Raising a lower bound a few operators at a time: 7 electrons in 5 orbitals of MnS at 3.35 Å

MnS, with its nuclei 3.35 Å apart along z. We keep 7 electrons in 5 atom-centred combinations of ROHF/def2-TZVP orbitals of the doublet, and freeze the other 34. They are 1 = s(Mn), 2 = p(S→Mn), 3 = px(S), 4 = py(S), 5 = dz²(Mn).

Let a_p and b_p remove an up and a down electron from orbital p, and E_pq = a_p†a_q + b_p†b_q. Then H = Σ h_pq E_pq + ½ Σ (pq|rs) (E_pq E_rs − δ_qr E_ps) is defined by these rounded integrals, with h_pq = h_qp and (pq|rs) = (qp|rs) = (rs|pq). Any others are set to zero. That can drop small repulsion integrals, apart from their mean field, which we add to h. With that and the rounding, this H is only a model of the active space. Energies are in millihartree.
h11 = −1514, h22 = −2198, h33 = −2139, h44 = −2139, h55 = −1926, h12 = −37, h15 = −37, h25 = −14
(11|11) = 282, (11|22) = 167, (11|33) = 155, (11|44) = 155, (11|55) = 360, (22|22) = 477, (22|33) = 416, (22|44) = 416, (22|55) = 170, (33|33) = 458, (33|44) = 408, (33|55) = 156, (44|44) = 458, (44|55) = 156, (55|55) = 866
(12|12) = 3, (15|15) = 9, (23|23) = 27, (24|24) = 27, (34|34) = 25
(11|12) = 5, (11|15) = 5, (22|12) = −3, (22|15) = 5, (22|25) = 2, (33|12) = −3, (33|15) = 3, (33|25) = 2, (44|12) = −3, (44|15) = 3, (44|25) = 2, (55|12) = 4, (55|15) = 27, (55|25) = −10

E₀ is the lowest energy of this finite-basis H for N↑ = 4 up and N↓ = 3 down electrons. Write u_p = a_p†a_p and d_p = b_p†b_p for the occupations. ⟨H⟩ is linear in the moments, the expectation values of normal-ordered products, which make up the reduced density matrices (RDMs). As H is real, we can take the state to be real, so that a product and its adjoint have the same moment. Minimizing ⟨H⟩ over all values of the moments that meet a chosen set of necessary conditions is a semidefinite program, and gives a lower bound (the variational 2-RDM method, or bootstrap).

The N-representability conditions that we impose are:
- Sum rules: ⟨(N↑ − 4)X⟩ = ⟨(N↓ − 3)X⟩ = 0, where X is 1, a_p†a_q or b_p†b_q.
- Box bounds: a product of occupations has a moment between 0 and 1, and any other moment is within ±0.5.
- ⟨A†A⟩ ≥ 0 for each single operator A that is a product of one or two creators or annihilators.
- The square O†O has ⟨O†O⟩ ≥ 0 for every real combination O of the operators in a chosen basis, so that their moment matrix ⟨A†B⟩ is positive semidefinite. It has a block for each way of changing N↑ and N↓: a†a (with b†b and 1), a†b, b†a, aa, ba, bb, a†a†, a†b†, b†b†, a, b, a† and b†. Complete blocks give the P (pair), Q (hole pair) and G (particle–hole) conditions.

This H is small enough to diagonalize, so we do that first. To make a trial state, we take the main kets of the exact lowest state, and optimize and round their amplitudes. This trial state, which we don't normalize, gives an upper bound. In its kets, pq creates the singlet pair a_p†b_q† + a_q†b_p†, pp creates a_p†b_p†, and a lone p creates a_p†.
ψ = 100|11 25 33 4⟩ + 50|11 24 33 5⟩ − 39|15 22 33 4⟩ − 21|14 22 33 5⟩ + 7|12 33 55 4⟩ + 5|11 33 55 4⟩ + 5|22 33 55 4⟩
Its energy is U ≈ −8251.038. The orbitals hold 1.86, 1.13, 2.00, 1.00 and 1.01 electrons. By the gap we mean U minus the lower bound, and by a gain or loss a rise or fall of the lower bound. We also solve with complete blocks beforehand, and use that bound and E₀ to judge our progress and decide when to stop.

We start with these operators in the basis:
Complete blocks: a†b, b†a, aa, bb, a†a†
The bound is then −8492.2.

At each step we look for single operators or small groups that would rule out the current minimizer, and shortlist them, mainly by cheap estimates that use ψ. We try each candidate by solving again, and keep the one that raises the bound most per operator. Those that we show or work through are picked afterwards: the winner, and a sample that favours large gains and violations. Choices are made before rounding, and ties or very near ties are broken arbitrarily. Gains, losses and computed bounds follow from the rounded gaps, so a very small gain or loss shows as zero. Moments, matrix entries, weights and other diagnostics are each rounded from unrounded values, so they can disagree in the last digits, or show as zero when small. Numbers are computed in floating point unless they are called proved. Proved bounds are rounded outwards, and the windows between them come from the printed numbers. By the minimizer we mean the optimal moments, taken near their analytic centre if they aren't unique.

The dual solution is a certificate: it writes ⟨H⟩ as the bound plus nonnegative terms, such as weighted squares. A term's slack is its value in ψ, so the slacks add up to the gap and show where the bound, or ψ, falls short. In a tight certificate, an operator's square can therefore have a large weight only if the operator nearly annihilates ψ. A certificate's split into squares isn't unique, so squares that we quote in different places can come from different splits.

Step 1. The gap is 241.2. We try 12 candidates, and show 4.
Slack in each block or other part of the certificate, leaving out any that rounds to zero: single operators 33, a†b 73, b†a 10, bb 125.
Terms with most slack, taking at most one from each block: the square of b5b1 + … with weight 207 has 120; the square of a2†b1 + 0.16 a3†b3 − 0.15 a2†b5 − 0.11 a2†b2 + … with weight 160 has 29.
The off-diagonal moments that lower the minimizer's energy most, relative to ψ, are ⟨b1†b5⟩ = 0.13 (−0.03 in ψ; coefficient −74 in ⟨H⟩, counting every term with this moment), ⟨a3†b4†b3a4⟩ = −0.18 (0.00 in ψ; coefficient 50 in ⟨H⟩), ⟨a3†b3†b4a4⟩ = −0.18 (0.00 in ψ; coefficient 50 in ⟨H⟩) and ⟨a2†b3†b2a3⟩ = −0.16 (0.00 in ψ; coefficient 54 in ⟨H⟩).
Gains from some candidates: a2†b2† and a3†b3† → 8.3; a2†b2†, a3†b3† and a4†b4† → 25.6; a5†b1† and a5†b2† → 10.3; b1†b5† and b2†b5† → 13.1.
A larger group can help where its members can't. So when progress is slow, we may also add many of a block's operators at once, and repeatedly drop those that the certificate needs least. Of the groups along the way that are small enough for one step (never over 14) and keep over 15% of the gain that the pruning starts with, we take the one that gains most per operator. Blocks that are hardly violated or lack fewer than four operators are left out. A dash means that the operators added gain too little to be worth pruning, or that pruning left no such group.
block | lowest eigenvalue if complete | missing operators | gain from all | group left by pruning | its gain | per operator
a†a | −0.57 | 51 | 212.3 | 1, u1, u5, d1, d5 | 165.8 | 33.2
a†b† | −0.34 | 25 | 76.8 | a2†b2†, a2†b4†, a3†b3†, a4†b2†, a4†b4†, a5†b1†, a5†b2† | 49.4 | 7.1
b†b† | −0.27 | 10 | 14.5 | – | – | –
We keep the constant, u1, u5, d1 and d5.

If a square averages to −v at the minimizer, forcing it up to zero should raise the bound by about kv²/2, where k is its stiffness. A new operator often gains more than that, since it allows other squares too. One extra solve gives the stiffness of every square: 1/k = gᵀ(∇²Φ)⁻¹g, where g is the gradient of that average with respect to the independent moments, and Φ = −μ Σ log det is the interior-point solver's barrier, summed over the blocks and scalar inequalities, at the central path's point with μ = gap/200.

Step 2. The gap is 75.4. We try 25 candidates, and show 10.
Terms with most slack: the square of u5 + 0.9 d5 + 0.6 u1 − 1.94 + … with weight 428 has 18; the square of a3†b3 + 0.66 a2†b5 − 0.63 a1†b5 − 0.62 a2†b2 + … with weight 21 has 16; the square of b5b1 + b5b2 − 0.29 b2b1 with weight 7.0 has 8.
(a) The minimizer has ⟨d1d5⟩ = 0.14 (0.58 in ψ), ⟨d5b1†b2⟩ = −0.152 (0.23 in ψ; coefficient 8 in ⟨H⟩), ⟨d1⟩ = 0.640, ⟨d5⟩ = 0.317, ⟨d1d2⟩ = 0.16 and ⟨b1†b2⟩ = 0.306. For O = d5 + 0.9 b2†b1 + 0.8 d1 − 1,
⟨O†O⟩ = ⟨d5⟩ + 0.81[⟨d1⟩ − ⟨d1d2⟩] + 0.64⟨d1⟩ + 1 + 1.8⟨d5b1†b2⟩ + 1.6⟨d1d5⟩ − 2⟨d5⟩ − 1.8⟨b1†b2⟩ − 1.6⟨d1⟩ = 2.115 (diagonal) − 2.258 (cross terms) = −0.143, against 0.88 in ψ.
Adding b2†b1 would give the enlarged matrix the lowest eigenvalue −0.066, whose eigenvector's square has stiffness 790, which suggests a gain of 1.7. It gains 3.3.
(b) The minimizer has ⟨d4⟩ = 0.76 (0.17 in ψ) and ⟨u3d3⟩ = 0.53 (1.00 in ψ). For A = a3†b3†, B = a4†b4† and C = a2†b2†,
⟨A†A⟩ = 1 − ⟨u3⟩ − ⟨d3⟩ + ⟨u3d3⟩ = 0
⟨A†B⟩ = ⟨a3†b3†b4a4⟩ = −0.24, ⟨B†B⟩ = 1 − ⟨u4⟩ − ⟨d4⟩ + ⟨u4d4⟩ = 0
⟨A†C⟩ = ⟨a2†b2†b3a3⟩ = −0.10, ⟨B†C⟩ = ⟨a2†b2†b4a4⟩ = −0.10, ⟨C†C⟩ = 1 − ⟨u2⟩ − ⟨d2⟩ + ⟨u2d2⟩ = 0
So O = A + B + 0.7C has ⟨O†O⟩ = −0.76, against 0.001 in ψ.
Adding a2†b2†, a3†b3† and a4†b4† would give eigenvalue −0.30 and stiffness 1300, so we expect 59. They gain 19.8.
Gains from other candidates: a2†a5 → 1.2; a5†a1 → 2.1; b1†b2 → 0.8; b1†b5 → 1.6; a2†b4† and a4†b2† → 3.4; a3†b3† and a4†b4† → 10.1; a3†b4† and a4†b3† → 11.6; b1†b5† and b2†b5† → 1.5.
We keep a2†b2†, a3†b3† and a4†b4†.

Step 3. The gap is 55.6. We try 30 candidates, and show 8.
Terms with most slack: the square of a3†b3 + 0.69 a2†b5 + 0.6 a5†b5 − 0.59 a1†b5 + … with weight 22 has 17; the square of u5 + 0.94 d5 + 0.57 u1 − 1.95 + … with weight 396 has 17.
(a) The minimizer has ⟨d5b1†b2⟩ = −0.13 (0.23 in ψ; coefficient 8 in ⟨H⟩), ⟨d1d5⟩ = 0.12 (0.58 in ψ), ⟨d1⟩ = 0.68, ⟨d2⟩ = 0.49, ⟨d5⟩ = 0.30, ⟨d2d5⟩ = 0.17 and ⟨b1†b2⟩ = 0.35. For O = b1†b5† + 0.8 b2†b5†,
⟨O†O⟩ = [1 − ⟨d1⟩ − ⟨d5⟩ + ⟨d1d5⟩] + 0.64[1 − ⟨d2⟩ − ⟨d5⟩ + ⟨d2d5⟩] + 1.6[⟨d5b1†b2⟩ − ⟨b1†b2⟩] = 0.14 + 0.24 − 0.77 = −0.39, against 0.021 in ψ.
Adding b1†b5† and b2†b5† would give eigenvalue −0.23 and stiffness 140, so we expect 3.7. They gain 2.3.
(b) The minimizer has ⟨d4⟩ = 0.77 (0.17 in ψ) and ⟨a3†b4†b3a4⟩ = −0.23 (0.00 in ψ; coefficient 50 in ⟨H⟩). For A = a3†b4† and B = a4†b3†,
⟨A†A⟩ = 1 − ⟨u3⟩ − ⟨d4⟩ + ⟨u3d4⟩ = 0
⟨A†B⟩ = ⟨a3†b4†b3a4⟩ = −0.23, ⟨B†B⟩ = 1 − ⟨u4⟩ − ⟨d3⟩ + ⟨u4d3⟩ = 0
So O = A + B has ⟨O†O⟩ = −0.46, against 0 in ψ.
Adding a3†b4† and a4†b3† would give eigenvalue −0.23 and stiffness 760, so we expect 20. They gain 9.3, though neither helps alone.
(c) The minimizer has ⟨d2⟩ = 0.494 (0.28 in ψ), ⟨u2⟩ = 0.796, ⟨u2d2⟩ = 0.290, ⟨u2d5⟩ = 0.27, ⟨b2†b5⟩ = 0.066 and ⟨u2b2†b5⟩ = 0.010. For O = a2†b2† + 0.3 a2†b5†,
⟨O†O⟩ = [1 − ⟨u2⟩ − ⟨d2⟩ + ⟨u2d2⟩] + 0.09[1 − ⟨u2⟩ − ⟨d5⟩ + ⟨u2d5⟩] + 0.6[⟨u2b2†b5⟩ − ⟨b2†b5⟩] = 0.0000 + 0.0157 − 0.0336 = −0.0179, against 0.0057 in ψ.
Adding a2†b5† would give eigenvalue −0.016 and stiffness 1800, so we expect 0.2. It gains 0.5.
Gains from other candidates: a2†a5 → 1.0; b1†b2 and b2†b1 → 14.0; b2†b1 → 5.1; a2†b4† and a4†b2† → 0.9; a5†b5† → 0.1.
We keep b1†b2 and b2†b1. The new certificate has b2†b1 in the square of u5 + 0.91 d5 + 0.13 b2†b1 − 1.94 + …, with weight 407.

Step 4. The gap is 41.6. We try 29 candidates, and show 11.
(a) The minimizer has ⟨d4⟩ = 0.77 (0.17 in ψ) and ⟨a3†b4†b3a4⟩ = −0.22 (0.00 in ψ; coefficient 50 in ⟨H⟩). For A = a3†b4† and B = a4†b3†,
⟨A†A⟩ = 1 − ⟨u3⟩ − ⟨d4⟩ + ⟨u3d4⟩ = 0
⟨A†B⟩ = ⟨a3†b4†b3a4⟩ = −0.22, ⟨B†B⟩ = 1 − ⟨u4⟩ − ⟨d3⟩ + ⟨u4d3⟩ = 0
So O = A + B has ⟨O†O⟩ = −0.44, against 0 in ψ.
Adding a3†b4† and a4†b3† would give eigenvalue −0.22 and stiffness 540, so we expect 13. They gain 5.8, though neither helps alone.
(b) The minimizer has ⟨d2⟩ = 0.498 (0.28 in ψ), ⟨u2b1†b2⟩ = 0.119 (0.29 in ψ; coefficient −6 in ⟨H⟩), ⟨u2⟩ = 0.735, ⟨d1⟩ = 0.72, ⟨u2d1⟩ = 0.56, ⟨u2d2⟩ = 0.234 and ⟨b1†b2⟩ = 0.168. For O = a2†b2† + 0.4 a2†b1†,
⟨O†O⟩ = [1 − ⟨u2⟩ − ⟨d2⟩ + ⟨u2d2⟩] + 0.16[1 − ⟨u2⟩ − ⟨d1⟩ + ⟨u2d1⟩] + 0.8[⟨u2b1†b2⟩ − ⟨b1†b2⟩] = 0.001 + 0.017 − 0.039 = −0.021, against 0.0003 in ψ.
Adding a2†b1† would give eigenvalue −0.019 and stiffness 270, so we expect less than 0.1. It gains 0.1.
Gains from other candidates: a1†a5 → 0.6; a2†a1 → 1.5; b1†b5 → 2.9; b2†b5 → 0.1; b5†b1 → 2.4; a1†b1†, a5†b1† and a5†b5† → 4.1; a2†b5† → 0.7; a5†b1† and a5†b5† → 3.5; b1†b2† and b2†b5† → 0.5.
We keep a3†b4† and a4†b3†. Since a3†b4† puts an electron into the nearly full px(S), it nearly annihilates ψ, and its square averages to about 0 there. The new certificate has a3†b4† in the square of a3†b4† + a4†b3†, with weight 38.

Step 5. The gap is 35.8. We try 30 candidates, and show 7.
Off the diagonal, the energy is lowered most by ⟨a2†b3†b2a3⟩ = −0.21 (0.00 in ψ; coefficient 54 in ⟨H⟩), ⟨a1†a2⟩ = 0.18 (0.06 in ψ; coefficient −74 in ⟨H⟩), ⟨b1†b5⟩ = 0.09 (−0.03 in ψ; coefficient −74 in ⟨H⟩) and ⟨a3†b4†b3a4⟩ = −0.16 (0.00 in ψ; coefficient 50 in ⟨H⟩).
The minimizer has ⟨d2⟩ = 0.72 (0.28 in ψ) and ⟨d2b1†b5⟩ = −0.22 (−0.03 in ψ; coefficient 10 in ⟨H⟩). For A = b1†b2†, B = b2†b5† and C = b1†b5†,
⟨A†A⟩ = 1 − ⟨d1⟩ − ⟨d2⟩ + ⟨d1d2⟩ = 0
⟨A†B⟩ = ⟨b1†b5⟩ − ⟨d2b1†b5⟩ = 0.32, ⟨B†B⟩ = 1 − ⟨d2⟩ − ⟨d5⟩ + ⟨d2d5⟩ = 0.12
⟨A†C⟩ = −⟨b2†b5⟩ + ⟨d1b2†b5⟩ = 0.12, ⟨B†C⟩ = −⟨b1†b2⟩ + ⟨d5b1†b2⟩ = −0.04, ⟨C†C⟩ = 1 − ⟨d1⟩ − ⟨d5⟩ + ⟨d1d5⟩ = 0.10
So O = A − 0.8B − 0.4C has ⟨O†O⟩ = −0.54, against 0.057 in ψ.
Adding b1†b2†, b1†b5† and b2†b5† would give eigenvalue −0.30 and stiffness 53, so we expect 2.4. They gain 1.5.
Other candidates:
add | lowest eigenvector of the enlarged matrix | eigenvalue −v | eigenvector's square in ψ | k | kv²/2 | gain
u2 | 0.5 d5 − 0.5 u2 + 0.4 d1 + 0.3 u5 + … | −0.021 | 0.089 | 450 | 0.1 | 1.9
b2†b5 | 0.7 b2†b5 − 0.6 b2†b1 − 0.3 d1 + 0.2 + … | −0.16 | 0.48 | 58 | 0.7 | 1.1
b5†b1 | 0.4 u5 + 0.3 d5 + 0.2 b5†b1 − 0.8 + … | −0.011 | 0.015 | 7000 | 0.4 | 3.8
a1†b1† | 0.7 a1†b1† − 0.7 a2†b2† | −0.075 | 0 | 650 | 1.8 | 1.6
a1†b5† | a2†b2† − 0.2 a1†b5† | −0.0051 | 0.00003 | 5900 | 0.1 | 0.2
a2†b4†, a4†b2† | 0.8 a4†b2† + 0.7 a2†b4† | −0.18 | 0.003 | 530 | 8.6 | 5.0
We keep b5†b1, which moves an electron from s(Mn) to dz²(Mn).

Step 6. The gap is 32.0. We try 28 candidates, and show 8.
The minimizer has ⟨d2b1†b5⟩ = −0.25 (−0.03 in ψ; coefficient 10 in ⟨H⟩), ⟨d5⟩ = 0.31 (0.67 in ψ), ⟨d1d2⟩ = 0.44 (0.16 in ψ), ⟨d1⟩ = 0.73, ⟨d2d5⟩ = 0.16 and ⟨b1†b5⟩ = 0.07. For O = b2†b5 − 0.8 b2†b1,
⟨O†O⟩ = [⟨d5⟩ − ⟨d2d5⟩] + 0.64[⟨d1⟩ − ⟨d1d2⟩] − 1.6[⟨b1†b5⟩ − ⟨d2b1†b5⟩] = 0.150 + 0.186 − 0.512 = −0.176, against 1.0 in ψ.
Adding b2†b5 would give eigenvalue −0.12 and stiffness 39, so we expect 0.3. It gains 0.3.
Other candidates:
add | eigenvector | −v | in ψ | k | kv²/2 | gain
a2†a1 | 0.4 u1 + 0.3 d5 + 0.2 a2†a1 − 0.8 + … | −0.0081 | 0.0054 | 46000 | 1.5 | 3.2
u2 | 0.5 d5 − 0.5 u2 + 0.5 d1 − 0.3 b1†b2 + … | −0.017 | 0.087 | 430 | 0.1 | 1.7
a5†a2 | 0.4 u5 + 0.4 d5 − 0.1 a5†a2 − 0.8 + … | −0.0028 | 0.010 | 50000 | 0.2 | 0.8
a1†b1† | 0.7 a1†b1† − 0.7 a2†b2† | −0.073 | 0 | 640 | 1.7 | 1.5
a1†b4†, a4†b2† | 0.8 a4†b2† − 0.6 a1†b4† | −0.063 | 0.056 | 580 | 1.2 | 0.8
a2†b4†, a4†b2† | 0.8 a4†b2† + 0.6 a2†b4† | −0.18 | 0.004 | 510 | 8.3 | 4.8
b1†b2†, b2†b5† | 0.8 b1†b2† − 0.6 b2†b5† | −0.26 | 0.056 | 44 | 1.5 | 0.9
We keep a2†a1, which moves an electron from s(Mn) to p(S→Mn).

Step 7. The gap is 28.80. We try 27 candidates, and show 7.
Slack by part: single operators 2.9, a†a 5.7, a†b 12.7, b†a 7.2, bb 0.2, a†b† 0.1.
add | eigenvector | −v | in ψ | k | kv²/2 | gain
a1†a2 | 0.7 a1†a2 − 0.5 b1†b2 − 0.3 b2†b1 + 0.2 a2†a1 + … | −0.049 | 0.092 | 81 | 0.10 | 0.96
a5†a1 | 0.4 d5 + 0.3 u5 + 0.2 a5†a1 − 0.7 + … | −0.011 | 0.040 | 14000 | 0.85 | 2.85
b2†b5 | 0.7 b2†b5 − 0.6 b2†b1 + 0.1 d5 − 0.1 d1 + … | −0.17 | 0.55 | 28 | 0.40 | 0.50
b5†b2 | 0.4 u5 + 0.4 d5 − 0.2 b5†b2 − 0.7 + … | −0.0088 | 0.0092 | 2500 | 0.10 | 0.37
a1†b1† | 0.7 a1†b1† − 0.7 a2†b2† | −0.060 | 0 | 510 | 0.92 | 0.81
a2†b1† | 0.9 a2†b2† + 0.5 a2†b1† | −0.10 | <0.001 | 170 | 0.85 | 1.37
b1†b2†, b2†b5† | 0.8 b1†b2† − 0.6 b2†b5† | −0.28 | 0.056 | 43 | 1.7 | 1.13
We keep a5†a1, which moves an electron from s(Mn) to dz²(Mn).

Step 8. The gap is 25.95. We try 26 candidates, and show 9.
Off the diagonal, the energy is lowered most by ⟨a2†b3†b2a3⟩ = −0.22 (0.00 in ψ; coefficient 54 in ⟨H⟩), ⟨a3†b4†b3a4⟩ = −0.15 (0.00 in ψ; coefficient 50 in ⟨H⟩) and ⟨b1†b5⟩ = 0.06 (−0.03 in ψ; coefficient −74 in ⟨H⟩).
add | eigenvector | −v | in ψ | k | kv²/2 | gain
u2 | 0.6 u2 + 0.4 b1†b2 − 0.4 d5 + 0.3 b2†b1 + … | −0.050 | 0.18 | 83 | 0.10 | 0.80
b1†b5, d2 | 0.7 d2 + 0.6 b1†b5 + 0.3 b5†b1 − 0.3 u5 + … | −0.21 | 0.17 | 42 | 0.93 | 1.90
b2†b5 | 0.7 b2†b5 − 0.6 b2†b1 + 0.2 a2†a1 − 0.1 d1 + … | −0.13 | 0.53 | 34 | 0.29 | 0.45
a1†b2† | 0.9 a2†b2† + 0.5 a1†b2† | −0.032 | 0.0001 | 290 | 0.15 | 0.28
a2†b1† | 0.9 a2†b2† + 0.5 a2†b1† | −0.093 | <0.0001 | 170 | 0.74 | 1.46
a2†b3†, a3†b2† | 0.8 a3†b2† + 0.6 a2†b3† | −0.18 | 0 | 360 | 5.8 | 3.70
a2†b4†, a4†b2† | 0.8 a4†b2† + 0.6 a2†b4† | −0.18 | 0.004 | 360 | 5.8 | 3.70
a2†b5† | a2†b2† + 0.3 a2†b5† | −0.027 | 0.0044 | 2100 | 0.77 | 1.10
b1†b2†, b2†b5† | 0.8 b1†b2† − 0.6 b2†b5† | −0.26 | 0.056 | 51 | 1.7 | 1.07
We keep a2†b3† and a3†b2†. Since a2†b3† puts an electron into the nearly full px(S), it nearly annihilates ψ, and its square averages to about 0 there. The new certificate has a2†b3† in the square of a3†b2† + 0.54 a2†b3†, with weight 30, and its cross terms with a2†b3† supply 33 of the coefficient 54 of ⟨a2†b3†b2a3⟩ in ⟨H⟩.

Step 9. The gap is 22.25. We try 29 candidates, and show 10.
Terms with most slack: the square of b1†a2 + 0.93 b2†a2 − 0.88 b4†a4 − 0.63 b2†a1 + … with weight 6.3 has 6; the square of u5 + 0.96 d5 + 0.6 d1 − 2.04 + … with weight 362 has 5; the square of a2†b5 − 0.75 a1†b5 + 0.51 a5†b5 − 0.46 a1†b1 + … with weight 26 has 3.8.
(a) The minimizer has ⟨u2b1†b2⟩ = −0.02 (0.29 in ψ; coefficient −6 in ⟨H⟩) and ⟨d2⟩ = 0.63 (0.28 in ψ). For A = a2†b2† and B = a2†b1†,
⟨A†A⟩ = 1 − ⟨u2⟩ − ⟨d2⟩ + ⟨u2d2⟩ = 0
⟨A†B⟩ = −⟨b1†b2⟩ + ⟨u2b1†b2⟩ = −0.18, ⟨B†B⟩ = 1 − ⟨u2⟩ − ⟨d1⟩ + ⟨u2d1⟩ = 0.13
So O = A + 0.7B has ⟨O†O⟩ = −0.19, against less than 0.001 in ψ.
Adding a2†b1† would give eigenvalue −0.12 and stiffness 120, so we expect 0.86. It gains 1.23.
(b) The minimizer has ⟨d2⟩ = 0.627 (0.28 in ψ), ⟨u1⟩ = 0.88, ⟨u2⟩ = 0.667, ⟨u1d2⟩ = 0.58, ⟨u2d2⟩ = 0.294, ⟨a1†a2⟩ = 0.157 and ⟨d2a1†a2⟩ = 0.101. For O = a2†b2† + 0.6 a1†b2†,
⟨O†O⟩ = [1 − ⟨u2⟩ − ⟨d2⟩ + ⟨u2d2⟩] + 0.36[1 − ⟨u1⟩ − ⟨d2⟩ + ⟨u1d2⟩] + 1.2[⟨d2a1†a2⟩ − ⟨a1†a2⟩] = 0.000 + 0.026 − 0.067 = −0.041, against less than 0.0001 in ψ.
Adding a1†b2† would give eigenvalue −0.031 and stiffness 310, so we expect 0.15. It gains 0.20.
(c) The minimizer has ⟨d2b1†b5⟩ = −0.23 (−0.03 in ψ; coefficient 10 in ⟨H⟩), ⟨b1†b5⟩ = 0.11 (−0.03 in ψ; coefficient −74 in ⟨H⟩), ⟨d1⟩ = 0.72, ⟨d5⟩ = 0.34, ⟨d1d2⟩ = 0.35 and ⟨d2d5⟩ = 0.16. For O = b1†b2† − 0.7 b2†b5†,
⟨O†O⟩ = [1 − ⟨d1⟩ − ⟨d2⟩ + ⟨d1d2⟩] + 0.49[1 − ⟨d2⟩ − ⟨d5⟩ + ⟨d2d5⟩] − 1.4[⟨b1†b5⟩ − ⟨d2b1†b5⟩] = 0.00 + 0.09 − 0.48 = −0.39, against 0.070 in ψ.
Adding b1†b2† and b2†b5† would give eigenvalue −0.25 and stiffness 51, so we expect 1.6. They gain 1.04.
Gains from other candidates: a1†a2 → 1.13; b1†b5 and d2 → 1.74; b2†b5 → 0.55; d4 → 0.01; a1†b1† → 0.39; a2†b4† and a4†b2† → 7.18; a5†b1† → 0.05.
We keep a2†b4† and a4†b2†.

Step 10. The gap is 15.07. We try 29 candidates, and show 9.
Slack by part: single operators 0.2, a†a 4.6, a†b 7.0, b†a 2.8, bb 0.2, a†b† 0.3.
Terms with most slack: the square of u5 + 0.99 d5 + 0.64 d1 − 2.09 + … with weight 329 has 4.6; the square of a2†b5 − 0.62 a1†b5 + 0.45 a5†b5 − 0.45 a1†b1 + … with weight 30 has 3.6; the square of b1†a1 − 0.96 b1†a2 + 0.86 b2†a1 − 0.62 b5†a5 + … with weight 4.0 has 1.6.
Off the diagonal, the energy is lowered most by ⟨b1†b5⟩ = 0.14 (−0.03 in ψ; coefficient −74 in ⟨H⟩), ⟨a1†a2⟩ = 0.18 (0.06 in ψ; coefficient −74 in ⟨H⟩) and ⟨a2†b3†b2a3⟩ = −0.11 (0.00 in ψ; coefficient 54 in ⟨H⟩).
add | eigenvector | −v | in ψ | k | kv²/2 | gain
a1†a2 | 0.5 a1†a2 − 0.4 b1†b2 − 0.4 a5†a1 − 0.3 a2†a1 + … | −0.016 | 0.13 | 360 | 0.05 | 1.02
a5†a2 | 0.5 a5†a1 + 0.4 a2†a1 − 0.4 d1 − 0.3 a5†a2 + … | −0.017 | 0.22 | 290 | 0.04 | 0.75
b1†b5 | 0.6 b1†b5 − 0.4 b1†b2 + 0.4 u5 − 0.4 + … | −0.048 | 0.067 | 73 | 0.08 | 1.26
b5†b2 | 0.5 b5†b2 + 0.5 d1 − 0.4 b1†b2 − 0.3 d5 + … | −0.058 | 0.10 | 170 | 0.29 | 0.95
a1†b5† | 0.9 a2†b2† − 0.4 a1†b5† | −0.016 | 0.0002 | 2400 | 0.31 | 0.42
a2†b1† | 0.8 a2†b2† + 0.6 a2†b1† | −0.11 | <0.001 | 130 | 0.79 | 1.01
a2†b5† | a2†b2† + 0.3 a2†b5† | −0.030 | 0.0046 | 2700 | 1.2 | 1.16
b1†b2†, b1†b5†, b2†b5† | 0.8 b1†b2† − 0.4 b2†b5† + 0.4 b1†b5† | −0.25 | 0.044 | 84 | 2.6 | 1.60
b1†b2†, b2†b5† | 0.8 b1†b2† − 0.5 b2†b5† | −0.21 | 0.041 | 54 | 1.2 | 0.89
We keep b1†b5, which moves an electron from dz²(Mn) to s(Mn).

Step 11. The gap is 13.81. We try 28 candidates, and show 10.
add | eigenvector | −v | in ψ | k | kv²/2 | gain
a1†a2 | 0.7 a1†a2 − 0.5 b1†b2 − 0.2 a5†a1 − 0.2 b1†b5 + … | −0.036 | 0.059 | 150 | 0.10 | 1.01
a1†a5, b2†b5 | 0.6 b2†b5 + 0.5 a1†a5 + 0.5 b1†b5 − 0.3 d1 + … | −0.17 | 0.11 | 74 | 1.1 | 1.31
a2†a5, b2†b5 | 0.7 b2†b5 − 0.5 a2†a5 + 0.4 b1†b5 − 0.3 b2†b1 + … | −0.25 | 0.11 | 61 | 1.9 | 1.81
d2 | 0.6 d2 + 0.6 b1†b5 − 0.3 u5 + 0.3 b5†b1 + … | −0.13 | 0.13 | 90 | 0.76 | 0.57
b2†b5 | 0.6 b2†b5 − 0.4 b2†b1 − 0.4 d1 + 0.3 b1†b5 + … | −0.11 | 0.25 | 64 | 0.39 | 0.68
b5†b2 | 0.4 u5 + 0.4 d5 − 0.3 b5†b2 − 0.4 + … | −0.026 | 0.029 | 840 | 0.28 | 1.61
a1†b1† | 0.7 a1†b1† − 0.7 a2†b2† | −0.0038 | 0 | 230 | <0.01 | 0.00
a1†b2† | 0.8 a2†b2† + 0.6 a1†b2† | −0.043 | <0.0001 | 310 | 0.29 | 0.15
a2†b5† | a2†b2† + 0.3 a2†b5† | −0.029 | 0.0045 | 2800 | 1.2 | 1.18
b1†b2†, b2†b5† | 0.9 b1†b2† − 0.5 b2†b5† | −0.15 | 0.037 | 92 | 1.0 | 0.83
We keep b5†b2, which moves an electron from p(S→Mn) to dz²(Mn).

Step 12. The gap is 12.20. We try 29 candidates, and show 11.
(a) The minimizer has ⟨u2b1†b2⟩ = 0.04 (0.29 in ψ; coefficient −6 in ⟨H⟩), ⟨d2⟩ = 0.48 (0.28 in ψ), ⟨u2⟩ = 0.70, ⟨d1⟩ = 0.77, ⟨u2d1⟩ = 0.58, ⟨u2d2⟩ = 0.18 and ⟨b1†b2⟩ = 0.22. For O = a2†b2† + 0.7 a2†b1†,
⟨O†O⟩ = [1 − ⟨u2⟩ − ⟨d2⟩ + ⟨u2d2⟩] + 0.49[1 − ⟨u2⟩ − ⟨d1⟩ + ⟨u2d1⟩] + 1.4[⟨u2b1†b2⟩ − ⟨b1†b2⟩] = 0.00 + 0.05 − 0.25 = −0.20, against less than 0.001 in ψ.
Adding a2†b1† would give eigenvalue −0.13 and stiffness 91, so we expect 0.77. It gains 0.95.
(b) The minimizer has ⟨u5⟩ = 0.657 (0.34 in ψ), ⟨u1⟩ = 0.87, ⟨d5⟩ = 0.409, ⟨u1d5⟩ = 0.37, ⟨u5d5⟩ = 0.066, ⟨a1†a5⟩ = −0.011 and ⟨d5a1†a5⟩ = −0.081. For O = a5†b5† + 0.5 a1†b5†,
⟨O†O⟩ = [1 − ⟨u5⟩ − ⟨d5⟩ + ⟨u5d5⟩] + 0.25[1 − ⟨u1⟩ − ⟨d5⟩ + ⟨u1d5⟩] + [⟨d5a1†a5⟩ − ⟨a1†a5⟩] = 0.000 + 0.023 − 0.070 = −0.047, against 0.0046 in ψ.
Adding a1†b5† and a5†b5† would give eigenvalue −0.068 and stiffness 550, so we expect 1.3. They gain 1.26, and separately they gain 0.32 and 0.49.
(c) The minimizer has ⟨d5⟩ = 0.41 (0.67 in ψ) and ⟨a2†b5†b1a5⟩ = 0.09 (−0.11 in ψ; coefficient 0 in ⟨H⟩). For A = b2†b5, B = a2†a5, C = b1†b5 and D = b2†b1,
⟨A†A⟩ = ⟨d5⟩ − ⟨d2d5⟩ = 0.26
⟨A†B⟩ = ⟨a2†b5†b2a5⟩ = 0.24, ⟨B†B⟩ = ⟨u5⟩ − ⟨u2u5⟩ = 0.30
⟨A†C⟩ = −⟨d5b1†b2⟩ = −0.13, ⟨B†C⟩ = ⟨a2†b5†b1a5⟩ = 0.09, ⟨C†C⟩ = ⟨d5⟩ − ⟨d1d5⟩ = 0.14
⟨A†D⟩ = ⟨b1†b5⟩ − ⟨d2b1†b5⟩ = 0.17, ⟨B†D⟩ = ⟨a2†b1†b2a5⟩ = −0.09, ⟨C†D⟩ = 0, ⟨D†D⟩ = ⟨d1⟩ − ⟨d1d2⟩ = 0.52
So O = A − 0.8B + 0.8C − 0.4D has ⟨O†O⟩ = −0.28, against 0.19 in ψ.
Adding a2†a5 and b2†b5 would give eigenvalue −0.17 and stiffness 60, so we expect 0.87. They gain 1.82, and separately they gain 0.06 and 0.95.
Gains from other candidates: a1†a2 → 1.16; a1†a5, a2†a5 and b2†b5 → 2.49; a1†a5 and b2†b5 → 2.11; u3 → 0.08; a5†a2 → 0.69; b2†b5 → 0.95; a1†b1† → 0.04; a1†b5† → 0.32.
We keep a1†a2, which moves an electron from p(S→Mn) to s(Mn).

Step 13. The gap is 11.04. We try 30 candidates, and show 7.
Slack by part: single operators 0.2, a†a 3.7, a†b 4.9, b†a 2.0, a†b† 0.2.
Terms with most slack: the square of u5 + 0.97 d5 + 0.57 u1 − 1.99 + … with weight 379 has 2.8; the square of a2†b5 − 0.91 a1†b1 − 0.49 a2†b1 + 0.48 a5†b5 + … with weight 18 has 2.8.
Off the diagonal, the energy is lowered most by ⟨a1†a2⟩ = 0.12 (0.06 in ψ; coefficient −74 in ⟨H⟩), ⟨a2†b3†b2a3⟩ = −0.09 (0.00 in ψ; coefficient 54 in ⟨H⟩) and ⟨b2†b5⟩ = 0.19 (0.02 in ψ; coefficient −28 in ⟨H⟩).
add | eigenvector | −v | in ψ | k | kv²/2 | gain
a1†a5, d2, b2†b5 | 0.6 b1†b5 + 0.5 a1†a5 + 0.3 b2†b5 + 0.3 d2 + … | −0.19 | 0.060 | 65 | 1.2 | 2.23
a1†a5, b2†b5 | 0.6 a1†a5 + 0.5 b1†b5 + 0.4 b2†b5 + 0.3 d5 + … | −0.15 | 0.046 | 100 | 1.1 | 1.68
a5†a2 | 0.5 u5 + 0.4 d5 − 0.1 a5†a2 − 0.6 + … | −0.0034 | 0.020 | 17000 | 0.10 | 0.89
a4†b1† | 0.6 a4†b2† − 0.6 a4†b1† + 0.6 a2†b4† | −0.015 | 0.011 | 48 | 0.01 | 0.00
a5†b1† | a2†b2† + 0.2 a5†b1† | −0.0030 | 0.0083 | 820 | <0.01 | 0.01
a5†b5† | 0.7 a2†b2† − 0.7 a5†b5† | −0.029 | 0.0007 | 840 | 0.35 | 0.31
b1†b2†, b1†b5† | 0.8 b1†b2† + 0.5 b1†b5† | −0.052 | 0.0073 | 260 | 0.35 | 0.49
We keep a5†a2, which moves an electron from p(S→Mn) to dz²(Mn).

Step 14. The gap is 10.15. We try 30 candidates, and show 8.
add | eigenvector | −v | in ψ | k | kv²/2 | gain
a1†a5 | 0.6 a1†a5 + 0.6 b1†b5 + 0.3 a5†a1 − 0.2 d1 + … | −0.064 | 0.13 | 280 | 0.57 | 0.43
a1†a5, d2 | 0.6 b1†b5 + 0.5 d2 + 0.4 a1†a5 + 0.3 a5†a1 + … | −0.15 | 0.17 | 93 | 1.0 | 1.04
a1†a5, d2, b2†b5 | 0.6 b1†b5 + 0.5 a1†a5 + 0.4 d2 + 0.3 b2†b5 + … | −0.18 | 0.095 | 87 | 1.4 | 2.27
a1†a5, b2†b5 | 0.5 b1†b5 + 0.5 a1†a5 + 0.5 b2†b5 + 0.2 a5†a1 + … | −0.14 | 0.074 | 120 | 1.2 | 1.45
d2 | 0.6 d2 + 0.5 b1†b5 + 0.3 a5†a1 − 0.3 a1†a2 + … | −0.094 | 0.15 | 93 | 0.41 | 0.33
d4 | 0.5 b1†b5 + 0.4 b5†b2 − 0.4 a5†a2 − 0.3 d4 + … | −0.011 | 0.11 | 22 | <0.01 | 0.00
a2†b1† | 0.9 a2†b2† + 0.5 a2†b1† | −0.063 | <0.0001 | 100 | 0.20 | 0.28
a5†b5† | 0.7 a2†b2† − 0.7 a5†b5† | −0.012 | 0.0007 | 760 | 0.05 | 0.08
We keep a1†a5, d2 and b2†b5. The operator b2†b5 + 2.5 b1†b5 puts an electron into the bonding combination of p(S→Mn) and s(Mn), φ2 + 2.5φ1 (where φ_p is orbital p), which already holds 1.00 down electrons. So its square averages to only 0.011 in ψ, against 0.58 for b2†b5 alone. The new certificate has b2†b5 in the square of d5 + 0.83 u5 + 0.52 b1†b5 + 0.25 b2†b5 − 1.72 + …, with weight 24.

In tables, O combines the new operators, and perhaps some already in the basis, so that its square has a negative average at the minimizer.

Steps 15 and 16, showing only what we keep:
step | gap | add | O | ⟨O†O⟩ | in ψ | gain
15 | 7.88 | u2 | a1†a2 + u2 + 0.9 d2 + 0.7 b1†b5 − 1.2 | −0.14 | 0.13 | 1.01
16 | 6.87 | a1†b1†, a2†b1† | a2†b2† + 0.7 a1†b1† + 0.5 a2†b1† | −0.14 | 0.001 | 1.74

With 29 operators added, the bound is −8256.17 and the gap is 5.13. We stop here to keep the program small.

To judge what completing one block would gain, we can add up kv²/2 over the negative eigenvectors that it would have at the last minimizer:
block | lowest eigenvalue | Σ kv²/2 | gain
a†a | −0.022 | 0.10 | 0.15
ba | 0.014 | 0 | 0.00
a†b† | −0.10 | 2.3 | 3.64
b†b† | −0.017 | 0.11 | 0.20
Completing every block, which gives all of P, Q and G, would leave a gap of 1.444. Adding the T1 and T2 conditions as well, ⟨O†O + OO†⟩ ≥ 0 for every cubic O, would leave 0.097.

The sum-of-squares certificate for the conditions that we chose, rounded to rational numbers and verified in exact arithmetic, proves E₀ ≥ −8256.17. These are some of its main squares:
weight | operator | slack
399 | u5 + 0.99 d5 + 0.53 d1 − 1.92 + … | 2.0
29 | a4†b2† + 0.92 a2†b4† | 0.1
13 | a1†a2 + 0.86 u2 − 0.77 b1†b2 − 0.62 + … | 0.3
7.3 | b1†a5 + 0.49 b2†a5 − 0.46 b1†a2 + 0.28 b1†a1 + … | 0.2
5.7 | b1†b5 + 0.88 a1†a5 − 0.51 d1 + 0.47 d2 + … | 1.0
3.5 | d1 − 0.47 b1†b2 + 0.45 u2 − 1.52 + … | 0.4
The operator b1†a5 + 0.4 b2†a5 puts an electron into the bonding combination of s(Mn) and p(S→Mn), φ1 + 0.4φ2, which already holds 1.00 down electrons. So its square averages to only 0.0018 in ψ, against 0.030 for b1†a5 alone.

With the trial state, we have proved −8256.17 ≤ E₀ ≤ −8251.03, a window of 5.14. Our earlier diagonalization gave E₀ ≈ −8251.08, so the lower bound is off by 5.09 and the upper by 0.05.